Two-photon Rabi model: lowest level of a sector

A doublet (σz = ±1, σ₊ = σ₋† = |↑⟩⟨↓|) couples to an untruncated oscillator a. In units of a's quantum,
H = a†a + 1.5σz + 0.25(a² + a†²)(σ₊ + σ₋).
Enclose the lowest energy E among the states that H connects to |0,↓⟩ (no quanta).

Bounds are rounded outwards (lower ones down, upper ones up). Gaps, misses and percentage errors come from the printed numbers.

a²σ₊ annihilates |0,↓⟩, and a†²σ₊ and a†²σ₋ alternately generate |0,↓⟩, |2,↑⟩, |4,↓⟩, |6,↑⟩, |8,↓⟩, …. In this chain d(n) = ⟨n|H|n⟩ and β(n) = ⟨n−1|H|n⟩², counting sites from 0.
|4j,↓⟩: d(2j) = 4j − 1.5, β(2j) = 0.0625(4j)(4j−1).
|4j+2,↑⟩: d(2j+1) = (4j+2) + 1.5 = 4j + 3.5, β(2j+1) = 0.0625(4j+2)(4j+1).
Thus d = −1.5, 3.5, 2.5, 7.5, 6.5, 11.5, 10.5, 15.5, … and β = 0, 0.125, 0.75, 1.875, 3.5, 5.625, 8.25, 11.375, ….

For any weight q > 0, a link can lower the energy by at most qψ(n)² + (β/q)ψ(n−1)², by a completed square. So H ≥ diag R, with R(n) = d(n) − q(n) − β(n+1)/q(n+1) and q(0) = 0. The weights q(2j) = 0.625(4j) and q(2j+1) = 0.625(4j+2) give
R(2j) = 4j − 1.5 − 0.625(4j) − 0.1(4j+1) = 1.1j − 1.6,
R(2j+1) = 4j + 3.5 − 0.625(4j+2) − 0.1(4j+3) = 1.1j + 1.95.
So R = −1.6, 1.95, −0.5, 3.05, 0.6, … and E ≥ R(0) = −1.6.

Now keep sites 0 to 3 exact. Beyond site 3, R(n) ≥ R(4) = 0.6 ≥ x = −1.526, so there the pivots of H − x, eliminated inwards by p(n) = d(n) − x − β(n+1)/p(n+1), are at least q(n). From q(4) = 5, rounding down:
p(3): 9.026 − 3.5/5 → 8.326
p(2): 4.026 − 1.875/8.326 → 3.8008
p(1): 5.026 − 0.75/3.8008 → 4.8286
p(0): 0.026 − 0.125/4.8286 → 0.0001
All are positive, so E ≥ −1.526. The state ψ = (200, −15, 3, −1) has Σψ² = 40235 and Σdψ² = −60000 + 787.5 + 22.5 + 7.5 = −59182.5, and the links subtract 2(3000√0.125 + 45√0.75 + 3√1.875) ≥ 2207.4, so ⟨H⟩ ≤ (−59182.5 − 2207.4)/40235 ≤ −1.5257.

The coupling lowers the level by S = d(0) − E ≈ 0.0259. Each row is a separate certificate, whose pivots keep more digits than the worked ones.
last site kept | lower (pivots) | upper (chain cut there) | gap/S | time
1 | −1.5265 | −1.5248 | 0.066 | 3 ms
2 | −1.52597 | −1.52582 | 0.0058 | 3 ms
3 | −1.5258877 | −1.5258828 | 1.9e-4 | 3 ms
4 | −1.52588614 | −1.52588575 | 1.5e-5 | 3 ms
5 | −1.525885943 | −1.525885925 | 6.9e-7 | 3 ms

The bound −1.6 misses by 286% of S, of which 26% is ⟨R⟩ − R(0) and 74% the dropped squares. Uncertified, ⟨a†a⟩ ≈ 0.0118 and ⟨σz⟩ ≈ −0.989.

Second-order perturbation theory about site 0 gives −1.5 − 0.125/5 ≈ −1.525000, which is too high by 3.4% of S. Fourth order adds (0.125/5²)(0.125/5 − 0.75/4) ≈ −0.000813, and the sum, −1.525813, is too high by 0.28% of S. Without the odd links (rotating-wave approximation) the lowest level is the unpaired |0,↓⟩, at −1.5, which is too high by 100% of S.

With the couplings scaled by λ, new round weights, and the miss and S taken from each row's upper bound:
λ | bound from the least R | E | its miss/S
0.25 | −1.50625 | [−1.50157, −1.50156] | 301%
0.5 | −1.52500 | [−1.50631, −1.50630] | 297%
1.5 | −1.6875 | [−1.5614, −1.5613] | 206%